Local-energy lower bounds in the ¹S sector of (μ⁻, μ⁻, p)

Particles 1 and 2 are muons of mass 1, and 3 is a proton of mass 8.88, idealized as nonrelativistic point charges in continuous space. With ħ, e and the muon's mass set to 1,
H = p₁²/2 + p₂²/2 + p₃²/17.76 − 1/r₁ − 1/r₂ + 1/r₁₂,
where r₁ and r₂ are measured from particle 3 and p₃ = −p₁ − p₂.
The ¹S sector has L = 0, even parity and symmetry in the positions of 1 and 2. Its continuum starts at E∞ = −0.44939271…, the 1s energy of (μ⁻, p), whose reduced mass is about 0.8988. Bound the bottom E₁ of its spectrum from below without knowing any higher level, with gaps relative to |E∞|.

Bounds and the final range are rounded outwards (lower ends down, upper ends up). Gaps come from the printed numbers.

Barta's inequality. Take φ = exp(−S), which needn't be normalizable. Writing ψ = φf gives ⟨H⟩ = ∫ |φ|² Σᵢ|∇ᵢf|²/(2mᵢ) + ⟨Hφ/φ⟩, so E₁ is at least the infimum of the local energy Hφ/φ = V + Σᵢ(ΔᵢS − |∇ᵢS|²)/(2mᵢ). The poles of the potential V cancel if S's slope in each distance is exactly that pair's reduced mass times its attraction, here (222/247) × 1 and −0.5 × 1. That gives S₀ ≈ 0.898785r₁ + 0.898785r₂ − 0.5r₁₂ and, with θᵢ the angle at particle i,
Hφ/φ ≈ −1.149 + 0.449 cos θ₁ + 0.449 cos θ₂ − 0.091 cos θ₃.
This is least on a straight line, since a stationary triangle would need all three cosines' coefficients to share a strict sign. With particle 1, 2 or 3 in the middle it is −1.240, −1.240 or −0.160, so E₁ ≥ −1.24. Dropping the repulsion and p₃² gives −1, which is better. From above, 154 Hylleraas terms give E₁ ≤ −0.47186.

Cubic corrections. Take S = S₀ + P/(ℓ² + r₁² + r₂²) with ℓ = 4, where the cubic P leaves those slopes unchanged wherever two particles meet. Hφ/φ is concave in P, so the best P solves a convex problem. Its terms were dropped one at a time, always the one least missed on a sample of triangles. The table admits them in the reverse order, and gives the best bound so far:
term added | E₁ ≥ | gap/|E∞|
(r₁ + r₂)(r₁r₂ − r₁₂²) | −1.24 | 1.7
r₁₂² | −0.967 | 1.1
(r₁³ + r₂³) | −0.789 | 0.71
r₁₂³ | −0.776 | 0.68
[r₁r₂(r₁ + r₂ − r₁₂) + r₁₂(r₁² + r₂²)/2] | −0.702 | 0.51
(r₁² + r₂²) | −0.672 | 0.45
With all the terms, ℓ = 0.4 gives −0.788, ℓ = 1 gives −0.733 and ℓ = 9 gives −0.787.

Certificates. Clearing denominators turns Hφ/φ − E into a polynomial of degree 11, and its Bernstein coefficients are checked to be nonnegative on boxes of size and shape that cover all triangles, however large. With P's coefficients rounded, which can cost a little,
P = 0.87r₁₂² − 0.27(r₁ + r₂)(r₁r₂ − r₁₂²) proves E₁ ≥ −0.97;
P = 1.5r₁₂² − 0.35(r₁³ + r₂³) − 0.12(r₁ + r₂)(r₁r₂ − r₁₂²) proves E₁ ≥ −0.794;
P = 0.91(r₁² + r₂²) + 1.1r₁₂² − 0.73(r₁³ + r₂³) − 0.36r₁₂³ − 0.55(r₁ + r₂)(r₁r₂ − r₁₂²) + 0.61[r₁r₂(r₁ + r₂ − r₁₂) + r₁₂(r₁² + r₂²)/2] proves E₁ ≥ −0.678. On a few triangles, the local energy of S₀ compares as follows with that for the last P, whose three parts use the unrounded slopes:
r₁, r₂, r₁₂ | Hφ/φ for S₀ | S's three slopes | V | terms linear in S | quadratic term | Hφ/φ
1, 2, 1 | −1.24 | 0.896, 0.715, −0.275 | −0.50 | 0.87 | −0.93 | −0.56
1, 5, 6 | −0.16 | 1.01, 0.402, −0.0524 | −1.03 | 1.17 | −0.54 | −0.40
2, 10, 10 | −0.67 | 0.984, 0.142, 0.0460 | −0.50 | 0.54 | −0.56 | −0.52
3, 4, 5 | −0.52 | 0.722, 0.482, 0.0562 | −0.38 | 0.25 | −0.47 | −0.60
4, 5, 1 | −1.24 | 0.686, 0.435, −0.301 | 0.55 | −0.26 | −0.57 | −0.28
6, 8, 10 | −0.52 | 0.647, 0.307, 0.0967 | −0.19 | 0.07 | −0.36 | −0.48

What holds the cubic bound down at ℓ = 4. The dual optimum (uncertified) is a distribution over the triangles where Hφ/φ is least, here with r₁ ≤ r₂. Each row merges nearby triangles and shows the heaviest:
weight | r₁, r₂, r₁₂
53% | 2.81, 2.81, 4.90
26% | 0.952, 0.952, ≈ 0 (flat)
17% | infinitely large, as ≈ 0 : 1.00 : 1.00 (flat)
4% | ≈ 0, 2.33, 2.33 (flat)
< 1% | all others

Higher degrees. Take S = S₀ + P/(ℓ² + r₁² + r₂²)ⁿ, with P of degree 2n + 1 and ℓ from a coarse scan:
n | coefficients | ℓ | E₁ ≥ | gap/|E∞| | seconds
1 | 6 | 4 | −0.672 | 0.45 | 0.5
2 | 23 | 4 | −0.5103 | 0.086 | 2
3 | 55 | 2 | −0.4823 | 0.023 | 20
4 | 106 | 2 | −0.47445 | 0.0058 | 70
So −0.47445 ≤ E₁ ≤ −0.47186. The binding energy lies between 0.02246 and 0.02506.